Bosons at fillings 2/3, 1 and 4 of the lowest Landau level, with V₀ = 1, V₂ = 1, V₄ = 0.3 and V₆ = 0.3

Spinless bosons on the infinite plane are confined to the lowest Landau level, with ν particles per flux quantum. A pair with relative angular momentum m costs Vₘ, with V₀ = 1, V₂ = 1, V₄ = 0.3 and V₆ = 0.3, and all others zero. We bound e, the least energy per particle, in this projected model.

Bounds are rounded outwards: lower ones down, and upper ones (the trial states' energies) up. Gaps and percentages come from the printed numbers.

The guiding centres Rⱼ have a structure factor s = ⟨|Σⱼ exp(ik·Rⱼ)|²⟩/N ≥ 0, averaged over angles and without the mean density's peak. Write x = k² and [f] = ∫s f exp(−x/2) dx. A particle has on average aₘ = 2ν − 2(−1)ᵐ + [Lₘ] ≥ 0 partners of relative angular momentum m, with Laguerre's Lₘ(x). The statistics make aₘ = 0 for odd m. With U = L₀ + L₂ + 0.3L₄ + 0.3L₆ = 13/5 − 5x + (73/20)x² − (6/5)x³ + (1/5)x⁴ − (3/200)x⁵ + (1/2400)x⁶, e = ½ΣVₘaₘ = 2.6ν − 2.6 + [U]/2. Since s ≥ 0, any W ≤ U has [W] ≤ [U]. A certificate is a W whose moment the constraints bound from below. Interval arithmetic proves each inequality for all x > 0.

ν = 2/3.
W = −0.58L₁ + 0.49L₂ − 0.34L₃ + 0.01L₄ − 0.17L₅ + 0.19L₆ = −0.4 + 0.29x + 0.68x²/2 − 1.8x³/6 + 2.01x⁴/24 − 0.97x⁵/120 + 0.19x⁶/720 ≤ U

x | 0.5 | 1 | 1.5 | 2 | 4 | 6 | 10 | 15
U | 0.8745 | 0.2354 | 0.1658 | 0.3467 | 1.747 | 6.800 | 34.27 | 179
W | −0.2025 | 0.0059 | 0.1531 | 0.2382 | 1.244 | 6.776 | 29.56 | 175

So [W] = 3.56 + 0.8ν + 0.49a₂ + 0.01a₄ + 0.19a₆, and e ≥ −13/15 + 307/150 = 1.18.

ν = 1.
W = −0.58L₁ + 0.47L₂ − 0.33L₃ − 0.18L₅ + 0.16L₆ = −0.46 + 0.57x + 0.08x²/2 − 1.07x³/6 + 1.5x⁴/24 − 0.78x⁵/120 + 0.16x⁶/720 ≤ U

x | 0.5 | 1 | 1.5 | 2 | 4 | 5.7 | 10 | 14.9
U | 0.8745 | 0.2354 | 0.1658 | 0.3467 | 1.747 | 5.613 | 34.27 | 170
W | −0.1836 | 0.0279 | 0.1527 | 0.2196 | 1.301 | 5.549 | 28.13 | 166

So [W] = 3.44 + 0.92ν + 0.47a₂ + 0.16a₆, and e ≥ 2.18.

ν = 4.
W = −0.52L₁ + 0.26L₂ − 0.19L₃ − 0.27L₅ = −0.72 + 1.92x − 3.01x²/2 + 2.89x³/6 − 1.35x⁴/24 + 0.27x⁵/120 ≤ U

x | 0.5 | 1.3 | 2 | 4.6 | 7 | 10 | 14.9
U | 0.875 | 0.150 | 0.347 | 2.633 | 11.97 | 34.27 | 170
W | −0.079 | 0.138 | 0.125 | 2.598 | 6.946 | 12.15 | 167

So [W] = 2.48 + 1.44ν + 0.26a₂, and e ≥ 7.8 + 4.12 = 11.92.

From above, a condensate with one vortex in each cell of area 2π has e = νΣU(G²) exp(−G²/2), over all reciprocal vectors. The triangular lattice's first shells, of six each, have G² = 4π/√3 times 1, 3 and 4, where U = 13.56, 5163 and 55600. The table sums all shells, unrounded, and its rectangular lattice is the best of 93 shapes tried. Laughlin's 1/p state has aₘ = 0 for m < p, so its energy is at most the largest that the constraints then allow.

State | ν = 2/3 | ν = 1 | ν = 4
triangular vortex lattice | 3.68 | 5.52 | 22.05
square vortex lattice | 3.23 | 4.84 | 19.33
rectangular vortex lattice, sides 1 : √3.75 | 2.80 | 4.20 | 16.80
domains of Laughlin's 1/2 and a vortex lattice | 3.19 (lattice at ν = 3/4) | 4.93 (lattice at ν = 5/4) | –

Optimized lower bounds follow, first from the pair constraints up to a given m, and last with one group of them left out.

Constraints | ν = 2/3 | ν = 1 | ν = 4 | Time
m ≤ 6 | 1.21 | 2.23 | 12.04 | 0.02 s
m ≤ 7 | 1.21 | 2.23 | 12.04 | 0.02 s
m ≤ 11 | 1.39 | 2.48 | 12.91 | 0.04 s
m ≤ 15 | 1.40 | 2.49 | 12.96 | 0.05 s
m ≤ 19 | 1.40 | 2.50 | 12.98 | 0.08 s
m ≤ 19 without the statistics' zeros | 0 | 0 | 7.79 | –
m ≤ 19 without aₘ ≥ 0 | 0.61 | 1.78 | 12.25 | –

With gaps relative to the best trial energy:
At ν = 2/3, 1.40 ≤ e ≤ 2.80 (50%).
At ν = 1, 2.50 ≤ e ≤ 4.20 (40%).
At ν = 4, 12.98 ≤ e ≤ 16.80 (23%).

The first amplitudes at the relaxations' optima are uncertified, and 0 means under 0.0005.

m | 0 | 2 | 4 | 6
ν = 2/3: aₘ with pair constraints | 2.59 | 0 | 0.73 | 0
in the best trial state | 1.87 | 1.98 | 5.00 | 0.82
ν = 1: aₘ with pair constraints | 4.76 | 0 | 0.84 | 0
in the best trial state | 2.81 | 2.97 | 7.50 | 1.23
ν = 4: aₘ with pair constraints | 23.61 | 0 | 2.91 | 4.93
in the best trial state | 11.23 | 11.89 | 30.00 | 4.90